Bounds on the addition energy of a 10-site piece of the square lattice in the Hubbard model

The sites, with one orbital each, lie on a square grid:

 1   2   3
 4   5   6   7   8
             9  10

The 12 nearest-neighbour bonds are 1–2–3, 4–5–6–7–8, 9–10, 1–4, 2–5, 3–6, 7–9 and 8–10. The Hamiltonian is H = −t Σ hᵢⱼ + U Σ nᵢ↑nᵢ↓, where hᵢⱼ = Σσ (c†ᵢσ cⱼσ + h.c.) hops along a bond. Here t = 1 and U = 12, so energies are in units of t.

E(N) is the lowest energy of this finite lattice model with N electrons and any spin. We bound Δ = E(7) + E(5) − 2E(6).

Bounds are rounded outwards (lower ones down, upper ones up). Differences and percentages come from the printed numbers.

The one-electron levels are ±2.5355, ±2.0383, ±1.0759, ±0.5087 and 0 (twice), so six free electrons close a shell below a gap of 0.5672. Site by site, the frontier orbitals are (0.46, 0.06, −0.40, 0.44, 0.005, −0.49, −0.14, 0.17, 0.17, 0.32) at −1.0759 and (0.15, 0.50, 0.47, −0.42, −0.36, −0.26, −0.24, 0.07, 0.07, 0.27) at −0.5087.

energy | N = 5 | N = 6 | N = 7 | second difference
free electrons | −10.2235 | −11.2994 | −11.8081 | 0.5672
least interaction energy | 0 | 0 | 0 | 0
best determinant found (upper bounds) | −6.395 | −6.158 | −5.649 | 0.272
Lanczos vector (upper bounds) | −7.992 | −7.760 | −6.836 | 0.692

The Lanczos vectors have spins 1/2, 0 and 1/2. To prove Δ > 0, lower bounds on E(5) and E(7) must add up to more than 2×(−7.760) = −15.520. For each N we minimize ⟨H⟩ over moments for which ⟨A†B⟩ is a positive semidefinite matrix and ⟨A†(Σnᵢ − N)⟩ = 0, averaging over the symmetry (8↔9), and verify the dual solution in interval arithmetic. For N = 5 and 7 every multiplet has a member with total Sᶻ = ½, so that is fixed too. Rung 0 draws A and B from 1, cᵢσ, nᵢ, nᵢ↑nᵢ↓, cᵢ↑cᵢ↓ and the spins Sᵢ, and each later rung adds a family, all together with adjoints, spin-rotated images and i ↔ j.

rung | added | most moments | seconds | E(5) ≥ | E(6) ≥ | E(7) ≥ | Δ ≥ | Δ ≤
0 | – | 505 | 0.3 | −10.224 | −11.300 | −11.809 | −6.513 | 7.772
1 | nᵢ↓cᵢ↑ on the 10 sites | 725 | 0.6 | −8.911 | −9.152 | −8.817 | −2.208 | 3.476
2 | Sᶻᵢcⱼ↑ + S⁻ᵢcⱼ↓ on the 12 bonds | 1697 | 5.4 | −8.338 | −8.387 | −7.825 | −0.643 | 1.946
3 | Sᶻᵢcₖ↑ + S⁻ᵢcₖ↓ on the 12 pairs i, k two bonds apart | 3415 | 23 | −8.227 | −8.184 | −7.529 | −0.236 | 1.540

No rung decides the sign of Δ, which the trial states put at 0.692. The last brackets on the three energies are 0.235, 0.424 and 0.693 wide, which makes that on Δ 1.776 wide, or 257% of the trial states' |Δ|.

Rung 2 gives these bounds when it is told less about the sector.

rung 2 with | E(5) ≥ | E(6) ≥ | E(7) ≥ | Δ ≥ | Δ ≤
no condition on Sᶻ | −8.380 | −8.387 | −7.852 | −0.712 | 1.946
only ⟨Σnᵢ⟩ = N | −8.381 | −8.387 | −7.852 | −0.713 | 1.946

These are some of the last rung's uncertified moments, with the symmetry-averaged trial states' in brackets.

moment | N = 5 | N = 6 | N = 7
⟨n₁⟩ | 0.494 (0.499) | 0.632 (0.662) | 0.717 (0.753)
⟨n₂⟩ | 0.499 (0.496) | 0.593 (0.539) | 0.663 (0.656)
⟨n₃⟩ | 0.503 (0.491) | 0.683 (0.710) | 0.743 (0.747)
⟨n₄⟩ | 0.515 (0.500) | 0.637 (0.663) | 0.708 (0.743)
⟨n₅⟩ | 0.480 (0.492) | 0.592 (0.544) | 0.672 (0.654)
⟨n₆⟩ | 0.534 (0.520) | 0.651 (0.682) | 0.695 (0.716)
⟨n₇⟩ | 0.524 (0.517) | 0.577 (0.550) | 0.686 (0.719)
Σ⟨nᵢ↑nᵢ↓⟩ | 0.038 (0.048) | 0.057 (0.072) | 0.073 (0.094)

Around other electron numbers, rung 2 gives:

N | E(N) ≥ | E(N) ≤ | Δ ≥ | trial Δ | Δ ≤
2 | −4.819 | −4.695 | – | – | –
3 | −6.551 | −6.363 | 0.101 | 0.479 | 0.855
4 | −7.806 | −7.552 | 0.215 | 0.749 | 1.257
5 | −8.338 | −7.992 | −0.209 | 0.672 | 1.364
6 | −8.387 | −7.760 | −0.643 | 0.692 | 1.946
7 | −7.825 | −6.836 | −1.555 | 0.245 | 2.223
8 | −6.840 | −5.667 | −1.831 | 0.207 | 2.553
9 | −5.340 | −4.291 | −1.225 | 0.325 | 2.423
10 | −2.967 | −2.590 | – | – | –